Smearing bounds for an electron gas in two bands

Point charges Z fill space on a rigid background of charge density −3/(4πr_s³), with Coulomb forces, in Hartree units. We bound the ground-state energy per particle, ε, at r_s = 0.3, 1, 5 and 80.

Species | Fixed share | Z | Principal masses | Statistics
A | 0.7 | 1 | 1, 1, 2 | Fermi, six flavours
B | 0.3 | 1 | 5, 5, 100 | Fermi, two flavours

Bounds are rounded outwards (lower ones down, upper ones up) unless marked ≈, and each species' trial energy is rounded up. Gaps come from the printed numbers.

Following Lieb and Narnhofer, smear each charge over a radius R, with a share Q(y) of it within yR. By Newton's theorem that lowers the repulsion, and with the self-energies Z²α/R added the electrostatic energy is positive. Here α = (1 + ∫₀¹Q²/y² dy)/2. The background costs ZβR²/(2r_s³) more, with β = ∫₀¹y² dQ. The best R = r_s∛(Zα/β) bounds the potential energy by −cZ^(5/3)/r_s, where c = (3/2)∛(α²β).

(a) The density ∝ (1 + 4y³) has Q = (1/3)y³ + (2/3)y⁶, so Q²/y² = (1/9)y⁴ + (4/9)y⁷ + (4/9)y¹⁰. Then 2α = 1 + 1/45 + 1/18 + 4/99 = 123/110, and β = 1/5 + 1/2 = 7/10. So ∛(α/β) = 0.9278 and c ≤ 0.9039.

(b) The density ∝ y²(1 + 2y²) has Q = (7/17)y⁵ + (10/17)y⁷, so Q²/y² = (49/289)y⁸ + (140/289)y¹⁰ + (100/289)y¹². Then 2α = 1 + 49/2601 + 140/3179 + 100/3757 = 405230/371943, and β = 5/17 + 70/153 = 115/153. So ∛(α/β) = 0.8982 and c ≤ 0.9097.

(c) The density ∝ y³(1 + 2y)(1 − y⁴) has Q = (385/394)y⁶ + (330/197)y⁷ − (231/394)y¹⁰ − (210/197)y¹¹, so Q²/y² = (148225/155236)y¹⁰ + (127050/38809)y¹¹ + (108900/38809)y¹² − (88935/77618)y¹⁴ − (157080/38809)y¹⁵ − (138600/38809)y¹⁶ + (53361/155236)y¹⁸ + (48510/38809)y¹⁹ + (44100/38809)y²⁰. Then 2α = 1 + 13475/155236 + 21175/77618 + 108900/504517 − 5929/77618 − 19635/77618 − 138600/659753 + 53361/2949484 + 4851/77618 + 2100/38809 = 381561873/325917982, and β = 1155/1576 + 770/591 − 385/788 − 2310/2561 = 39655/61464. So ∛(α/β) = 0.9681 and c ≤ 0.9070.

The uniform ball has α = β = 3/5 and c = 9/10, the best of these. Ideal Fermi seas, with the masses' geometric mean, bound the kinetic energy by (0.7 × 0.33239 + 0.3 × 0.036485)/r_s² ≈ 0.24362/r_s². From above, fermions take the best of a Fermi sea, a polarized one and a polarized determinant of Gaussians on a bcc lattice. The species are either mixed but independent, or apart in neutral domains, and the table has each one's energy per particle.

r_s | 0.3 | 1 | 5 | 80
ε ≥, (a) | −0.307 | −0.6603 | −0.1711 | −0.01127
ε ≥, (b) | −0.326 | −0.6661 | −0.1722 | −0.01134
ε ≥, (c) | −0.317 | −0.6634 | −0.1717 | −0.01130
ε ≥, uniform balls | −0.294 | −0.6564 | −0.1703 | −0.01122
A mixed | 2.763 (sea) | 0.0533 (sea) | −0.0575 (polarized) | −0.00833 (crystal)
B mixed | −0.451 (sea) | −0.2985 (crystal) | −0.0926 (crystal) | −0.00707 (crystal)
ε ≤, mixed | 1.799 | −0.0522 | −0.0680 | −0.00795
A apart | 3.637 (sea) | 0.1073 (sea) | −0.0585 (polarized) | −0.00928 (crystal)
B apart | −0.374 (sea) | −0.3543 (polarized) | −0.1294 (crystal) | −0.01042 (crystal)
ε ≤, apart | 2.434 | −0.0311 | −0.0797 | −0.00962
best gap/(0.9/r_s) | 70% | 67% | 50% | 14%